Casimir inequalities for a spin-(1, 1, 3/2) Heisenberg strip with three sites, two triangles and two squares per cell

Each cell n ∈ ℤ has spins aₙ, bₙ and cₙ of lengths 1, 1 and 3/2 (ħ = 1), and

H = Σₙ [2 (aₙ·bₙ + aₙ·aₙ₊₁ + bₙ·bₙ₊₁ + bₙ·aₙ₊₁) + aₙ·cₙ + cₙ·bₙ₊₁].

Bound the ground-state energy per cell, e, in exact rationals by adding angular momenta.

Bounds and percentage ranges are rounded outwards (lower ends down, upper ends up), but a fraction's decimal after ≈ is rounded to the nearest. The gap and percentages come from the printed bounds.

Averaged over n, let x = ⟨aₙ·bₙ⟩, y = ⟨aₙ·cₙ + cₙ·bₙ₊₁⟩/2, z = ⟨aₙ·aₙ₊₁ + bₙ·bₙ₊₁⟩/2 and u = ⟨bₙ·aₙ₊₁⟩, so that e = 2x + 2y + 4z + 2u. A block here is two groups of spins, with one coupling inside each and one between them. The pairs in a group of total length A add up to [A(A + 1) − Σs(s + 1)]/2, and groups of lengths A ≥ B have a scalar product in [−B(A + 1), AB]. A block's lowest level, averaged over its images under the lattice's symmetries, is a linear inequality on the means, and a linear program combines these.

Single bonds give x ≥ −2, y ≥ −5/2, z ≥ −2 and u ≥ −2, so e ≥ −4 − 5 − 8 − 4 = −21.

Blocks of three spins:
- With a₁ + a₂ of length 0, 1 or 2, b₁·(a₁ + a₂) + 2 a₁·a₂ is at least 0 − 4 = −4, −2 − 2 = −4 or −3 + 2 = −1, so x + 2z + u ≥ −4 (the last optimum had −8).
- c₁·(a₁ + b₂) ≥ −3/2×(2 + 1), so y ≥ −9/4 (was −5/2).
Then e = 2(x + 2z + u) + 2y ≥ −8 − 9/2 = −25/2 = −12.5. An optimal point is x = −1, y = −9/4, z = −1, u = −1.

Blocks of four spins:
- With b₁ + a₂ of length 0, 1 or 2, 2 (a₁ + b₂)·(b₁ + a₂) + 3 b₁·a₂ is at least 0 − 6 = −6, −6 − 3 = −9 or −12 + 3 = −9, so 4x + 4z + 3u ≥ −9 (was −11).
- With a₂ + b₂ of length 0, 1 or 2, 2 (b₁ + a₃)·(a₂ + b₂) + 3 a₂·b₂ is at least 0 − 6 = −6, −6 − 3 = −9 or −12 + 3 = −9, so 3x + 4z + 4u ≥ −9 (was −11).
- a₂·(a₁ + c₂ + a₃) ≥ −1×(7/2 + 1), so y + 2z ≥ −9/2.
Then e = (2/7)(4x + 4z + 3u) + (2/7)(3x + 4z + 4u) + (8/7)y + (6/7)(y + 2z) ≥ −18/7 − 18/7 − 18/7 − 27/7 = −81/7 ≈ −11.5714. An optimal point is x = −9/14, y = −9/4, z = −9/8, u = −9/14. Such blocks of five or six gain nothing in x, y, z and u alone.

Bring in the uncoupled p = ⟨bₙ·cₙ + cₙ·aₙ₊₁⟩/2, which must cancel in the end:
- With b₁ + c₁ + a₂ of length ½, 3/2, 5/2 or 7/2, 7 a₁·(b₁ + c₁ + a₂) + 2 (b₁·c₁ + b₁·a₂ + c₁·a₂) is at least −7 − 7 = −14, −35/2 − 4 = −43/2, −49/2 + 1 = −47/2 or −63/2 + 8 = −47/2, so 7x + 7y + 7z + 2u + 4p ≥ −47/2.
- With c₁ + a₂ of length ½, 3/2 or 5/2, 5 a₁·(c₁ + a₂) + 2 c₁·a₂ is at least −5 − 5 = −10, −25/2 − 2 = −29/2 or −35/2 + 3 = −29/2, so 5y + 5z + 2p ≥ −29/2.
- With b₁ + a₂ of length 0, 1 or 2, −4 c₁·(b₁ + a₂) + 3 b₁·a₂ is at least 0 − 6 = −6, −6 − 3 = −9 or −12 + 3 = −9, so 3u − 8p ≥ −9.
Then e = (64/497)(7x + 7y + 7z + 2u + 4p) + (26/71)(3x + 4z + 4u) + (38/71)(y + 2z) + (8/71)(5y + 5z + 2p) + (46/497)(3u − 8p) ≥ −1504/497 − 234/71 − 171/71 − 116/71 − 414/497 = −795/71 ≈ −11.1972. An optimal point is x = −29/71, y = −283/142, z = −89/71, u = −49/71, p = 123/142.

Bring in the uncoupled q = ⟨bₙ·cₙ₊₁ + cₙ·aₙ₊₂⟩/2 and r = ⟨bₙ·aₙ₊₂⟩, which must cancel in the end:
- With b₁ + c₁ + a₂ + a₃ of length ½, 3/2, 5/2, 7/2 or 9/2, 7 b₂·(b₁ + c₁ + a₂ + a₃) + 2 (b₁·c₁ + b₁·a₂ + b₁·a₃ + c₁·a₂ + c₁·a₃ + a₂·a₃) is at least −16, −47/2, −51/2, −51/2 or −47/2, so 7x + 7y + 9z + 9u + 4p + 2q + 2r ≥ −51/2.
- With a₂ + a₃ of length 0, 1 or 2, −b₁·(a₂ + a₃) + a₂·a₃ is at least 0 − 2 = −2, −1 − 1 = −2 or −2 + 1 = −1, so z − u − r ≥ −2.
- With b₁ + b₂ of length 0, 1 or 2, −2 c₂·(b₁ + b₂) + 3 b₁·b₂ is at least 0 − 6 = −6, −3 − 3 = −6 or −6 + 3 = −3, so 3z − 2p − 2q ≥ −6.
Then e = (2/63)(7x + 7y + 7z + 2u + 4p) + (2/9)(7x + 7y + 9z + 9u + 4p + 2q + 2r) + (1/18)(4x + 4z + 3u) + (2/9)(y + 2z) + (4/9)(z − u − r) + (2/9)(3z − 2p − 2q) + (1/14)(3u − 8p) ≥ −47/63 − 17/3 − 1/2 − 1 − 8/9 − 4/3 − 9/14 = −97/9 ≈ −10.7778. An optimal point is x = −23/27, y = −95/54, z = −37/27, u = −1/27, p = 10/9, q = −1/6, r = 2/3.

All two-group blocks of up to six among seven consecutive spins (ordered a₁, b₁, c₁, a₂, …), with 12 unknowns, give e ≥ −9.8540 from 10 inequalities, a separate certificate that is not printed. The uncoupled p, q and r were picked with hindsight, by trying subsets of the means in this program's certificate.

From above, take products of blocks in which two groups at full length are coupled to their least total spin. The projection theorem gives the moments, and a bond between blocks has their product. Periods of 1, 2 and 3 cells were searched.
- Single spins, repeated every two cells: point a₁, b₂, c₂ up and b₁, c₁, a₂ down. Then x = −1, y = −3/2, z = −1 and u = 1, so e ≤ −7.
- Pairs: nothing lower was found.
- Up to four spins, repeated every two cells: couple a₁ + b₂ + c₂ (spin 7/2) with a₂ to total spin 5/2, pointing up, so that, for example, ⟨a₁·a₂⟩ = −9/7, ⟨a₂·c₂⟩ = −27/14, ⟨aᶻ₁⟩ = 45/49, ⟨cᶻ₂⟩ = 135/98 and ⟨aᶻ₂⟩ = −5/7; point b₁, c₁ down. Then x = (−45/49 − 9/7)/2 = −54/49, y = (−3×135/98 − 27/14)/4 = −297/196, z = (−9/7 − 225/343 − 2×45/49)/4 = −324/343 and u = (5/7 + 2025/2401)/2 = 1870/2401, so e ≤ −35801/4802 ≈ −7.4554.

Numerically, weighted clusters of 8 spins certify e ≥ −9.495 (0.6 s for the best cluster tried), and a matrix-product state of bond dimension 32 certifies e ≤ −9.014 (2 s). The gap between the rational bounds −9.8540 (from all two-group blocks) and −35801/4802 is 2.399, about 27% of |e| ≈ 9.014. By the numerical bounds, the rational lower bound's own error is 14 to 36% of that gap.

The matrix-product state has x = −0.953, y = −1.877, z = −1.041, u = 0.405, p = 1.230, q = −0.693 and r = −0.131 (uncertified). Its excess over −97/9, which includes its own error, is the sum of each inequality's slack times its multiplier:

inequality | slack | multiplier | product
7x + 7y + 7z + 2u + 4p ≥ −47/2 | 2.133 | 2/63 | 0.068
7x + 7y + 9z + 9u + 4p + 2q + 2r ≥ −51/2 | 3.238 | 2/9 | 0.720
4x + 4z + 3u ≥ −9 | 2.239 | 1/18 | 0.124
y + 2z ≥ −9/2 | 0.541 | 2/9 | 0.120
z − u − r ≥ −2 | 0.685 | 4/9 | 0.304
3z − 2p − 2q ≥ −6 | 1.803 | 2/9 | 0.401
3u − 8p ≥ −9 | 0.375 | 1/14 | 0.027

These products, from the rounded means, add up to 1.764.